A ground-state mean from energy bounds: a compass model in a field on an infinite chain of linked squares

Each site has a spin ½ with Pauli matrices X, Y, Z, and a string is a product of these. H is the sum of h over all shifts of the site numbers by multiples of 4. Its ground-state energy is e₀ for each copy of h. Enclose ⟨O⟩ in any ground state that those shifts leave unchanged, for
  (a) h = −3Y₁Y₂ − 3Z₁Z₃ − 3Z₂Z₄ − 3Y₃Y₄ − 3X₄X₅ − Z₁ − Z₂ − Z₃ − Z₄
    O = Y₃Y₄
  (b) h = −3Y₁Y₂ − 3Z₁Z₃ − 3Z₂Z₄ − 3Y₃Y₄ − 2X₄X₅ − Y₁ − 2Y₂ − 2Y₃ − Y₄
    O = Z₁Z₃ + Z₂Z₄

Bounds are rounded outwards (lower ones down, upper ones up). Percentages come from the rounded numbers as printed.

(a) For an upper bound, start from the state with Z₁ = Z₂ = Z₃ = Z₄ = 1, repeated every four sites. With c = cos θ and s = sin θ, U = exp(iθG/2) has U†PU = cP + i·sPG if P anticommutes with G. Apply U, with all its repeats, in turn for
  G = X₃Y₄, c₁ = 12/13, s₁ = 5/13
  G = X₁Y₂, c₂ = 12/13, s₂ = 5/13
  G = X₄Y₅, c₃ = 24/25, s₃ = −7/25
Only products of the fixed strings have nonzero means in the starting state, so ⟨Y₁Y₂⟩ = s₂ = 5/13, ⟨Z₁Z₃⟩ = ⟨Z₂Z₄⟩ = c₁c₂c₃ = 3456/4225, ⟨Y₃Y₄⟩ = s₁c₃ = 24/65, ⟨X₄X₅⟩ = −c₂s₃ = 84/325, ⟨Z₁⟩ = c₂c₃ = 288/325, ⟨Z₂⟩ = c₂ = 12/13, ⟨Z₃⟩ = c₁ = 12/13, ⟨Z₄⟩ = c₁c₃ = 288/325. This gives ⟨h⟩ = −3·(5/13) − 3·(3456/4225) − 3·(3456/4225) − 3·(24/65) − 3·(84/325) − 288/325 − 12/13 − 12/13 − 288/325 = −9771/845 ≤ −11.5633.

From here on, consider only states that H's shifts leave unchanged, so that a string and its shifts have the same mean. If K = h + λO has ⟨K⟩ ≥ L in every such state, then in a ground state λ⟨O⟩ is at least L minus the trial energy.

For λ = 3, K = −3Y₁Y₂ − 3Z₁Z₃ − 3Z₂Z₄ − 3X₄X₅ − Z₁ − Z₂ − Z₃ − Z₄. On any set of mutually anticommuting strings P, Σ⟨P⟩² ≤ 1, because the operator Σ⟨P⟩P has the mean Σ⟨P⟩² and squares to that same number. These inequalities can be added with weights. The weighted sets
  2 × {Y₁Y₂, Z₂}
  2 × {Z₃}
  3 × {Y₁Y₂, Z₂Z₄}
  3 × {Z₂Z₄, X₄X₅}
  2 × {X₄X₅, Z₄}
  2 × {X₄X₅, Y₅Y₆, Z₅}
  7 × {X₄X₅, Y₅Y₆, Z₅Z₇}
add up to 14⟨Y₁Y₂⟩² + 7⟨Z₁Z₃⟩² + 6⟨Z₂Z₄⟩² + 14⟨X₄X₅⟩² + 2⟨Z₁⟩² + 2⟨Z₂⟩² + 2⟨Z₃⟩² + 2⟨Z₄⟩² ≤ 21. By Cauchy–Schwarz, with each squared coupling divided by its coefficient in that sum,
  ⟨K⟩² ≤ 21·(9/14 + 9/7 + 9/6 + 9/14 + 1/2 + 1/2 + 1/2 + 1/2) = 255/2,
so ⟨O⟩ ≥ (−√(255/2) + 11.5633)/3 ≥ 0.090.

For λ = −4, K = −3Y₁Y₂ − 3Z₁Z₃ − 3Z₂Z₄ − 7Y₃Y₄ − 3X₄X₅ − Z₁ − Z₂ − Z₃ − Z₄. The weighted sets
  2 × {Y₁Y₂, Z₂}
  3 × {Z₁Z₃, Y₃Y₄}
  2 × {Y₃Y₄, Z₃}
  7 × {Z₂Z₄, Y₃Y₄, X₄X₅}
  2 × {Y₃Y₄, X₄X₅, Z₄}
  2 × {X₄X₅, Y₅Y₆, Z₅}
  3 × {X₄X₅, Y₅Y₆, Z₅Z₇}
add up to 7⟨Y₁Y₂⟩² + 6⟨Z₁Z₃⟩² + 7⟨Z₂Z₄⟩² + 14⟨Y₃Y₄⟩² + 14⟨X₄X₅⟩² + 2⟨Z₁⟩² + 2⟨Z₂⟩² + 2⟨Z₃⟩² + 2⟨Z₄⟩² ≤ 21. By Cauchy–Schwarz,
  ⟨K⟩² ≤ 21·(9/7 + 9/6 + 9/7 + 49/14 + 9/14 + 1/2 + 1/2 + 1/2 + 1/2) = 429/2,
so ⟨O⟩ ≤ (√(429/2) − 11.5633)/4 ≤ 0.771.

Hence 0.090 ≤ ⟨O⟩ ≤ 0.771, which is 34% of [−1, 1]. Numerically (uncertified, on a ring of 12 sites) ⟨O⟩ ≈ 0.388.

(b) For an upper bound, start from the state with Y₁ = Y₂ = Y₃ = Y₄ = 1, repeated every four sites. Apply U, with all its repeats, in turn for
  G = X₂Z₄, c₁ = 24/25, s₁ = −7/25
  G = X₁Z₃, c₂ = 24/25, s₂ = −7/25
  G = X₄Z₅, c₃ = 40/41, s₃ = 9/41
Then ⟨Y₁Y₂⟩ = ⟨Y₃Y₄⟩ = c₁c₂c₃ = 4608/5125, ⟨Z₁Z₃⟩ = −s₂ = 7/25, ⟨Z₂Z₄⟩ = −s₁c₃ = 56/205, ⟨X₄X₅⟩ = c₂s₃ = 216/1025, ⟨Y₁⟩ = c₂c₃ = 192/205, ⟨Y₂⟩ = c₁ = 24/25, ⟨Y₃⟩ = c₂ = 24/25, ⟨Y₄⟩ = c₁c₃ = 192/205. This gives ⟨h⟩ = −3·(4608/5125) − 3·(7/25) − 3·(56/205) − 3·(4608/5125) − 2·(216/1025) − 192/205 − 2·(24/25) − 2·(24/25) − 192/205 ≤ −13.1888.

For λ = 2, K = −3Y₁Y₂ − Z₁Z₃ − Z₂Z₄ − 3Y₃Y₄ − 2X₄X₅ − Y₁ − 2Y₂ − 2Y₃ − Y₄. The weighted sets
  2 × {Z₁Z₃, Y₃}
  2 × {Z₂Z₄, Y₂}
  3 × {Z₂Z₄, Y₃Y₄, X₄X₅}
  1 × {Z₂Z₄, X₄X₅, Y₄}
  3 × {X₄X₅, Y₅Y₆, Z₅Z₇}
  1 × {X₄X₅, Z₅Z₇, Y₅}
add up to 3⟨Y₁Y₂⟩² + 6⟨Z₁Z₃⟩² + 6⟨Z₂Z₄⟩² + 3⟨Y₃Y₄⟩² + 8⟨X₄X₅⟩² + ⟨Y₁⟩² + 2⟨Y₂⟩² + 2⟨Y₃⟩² + ⟨Y₄⟩² ≤ 12. By Cauchy–Schwarz,
  ⟨K⟩² ≤ 12·(9/3 + 1/6 + 1/6 + 9/3 + 4/8 + 1 + 4/2 + 4/2 + 1) = 154,
so ⟨O⟩ ≥ (−√154 + 13.1888)/2 ≥ 0.389.

For λ = −2, K = −3Y₁Y₂ − 5Z₁Z₃ − 5Z₂Z₄ − 3Y₃Y₄ − 2X₄X₅ − Y₁ − 2Y₂ − 2Y₃ − Y₄. The weighted sets
  2 × {Z₁Z₃, Y₃}
  2 × {Z₂Z₄, Y₂}
  3 × {Z₂Z₄, Y₃Y₄, X₄X₅}
  1 × {Z₂Z₄, X₄X₅, Y₄}
  3 × {X₄X₅, Y₅Y₆, Z₅Z₇}
  1 × {X₄X₅, Z₅Z₇, Y₅}
add up to 3⟨Y₁Y₂⟩² + 6⟨Z₁Z₃⟩² + 6⟨Z₂Z₄⟩² + 3⟨Y₃Y₄⟩² + 8⟨X₄X₅⟩² + ⟨Y₁⟩² + 2⟨Y₂⟩² + 2⟨Y₃⟩² + ⟨Y₄⟩² ≤ 12. By Cauchy–Schwarz,
  ⟨K⟩² ≤ 12·(9/3 + 25/6 + 25/6 + 9/3 + 4/8 + 1 + 4/2 + 4/2 + 1) = 250,
so ⟨O⟩ ≤ (√250 − 13.1888)/2 ≤ 1.312.

Hence 0.389 ≤ ⟨O⟩ ≤ 1.312, which is 23% of [−2, 2]. Numerically ⟨O⟩ ≈ 0.677.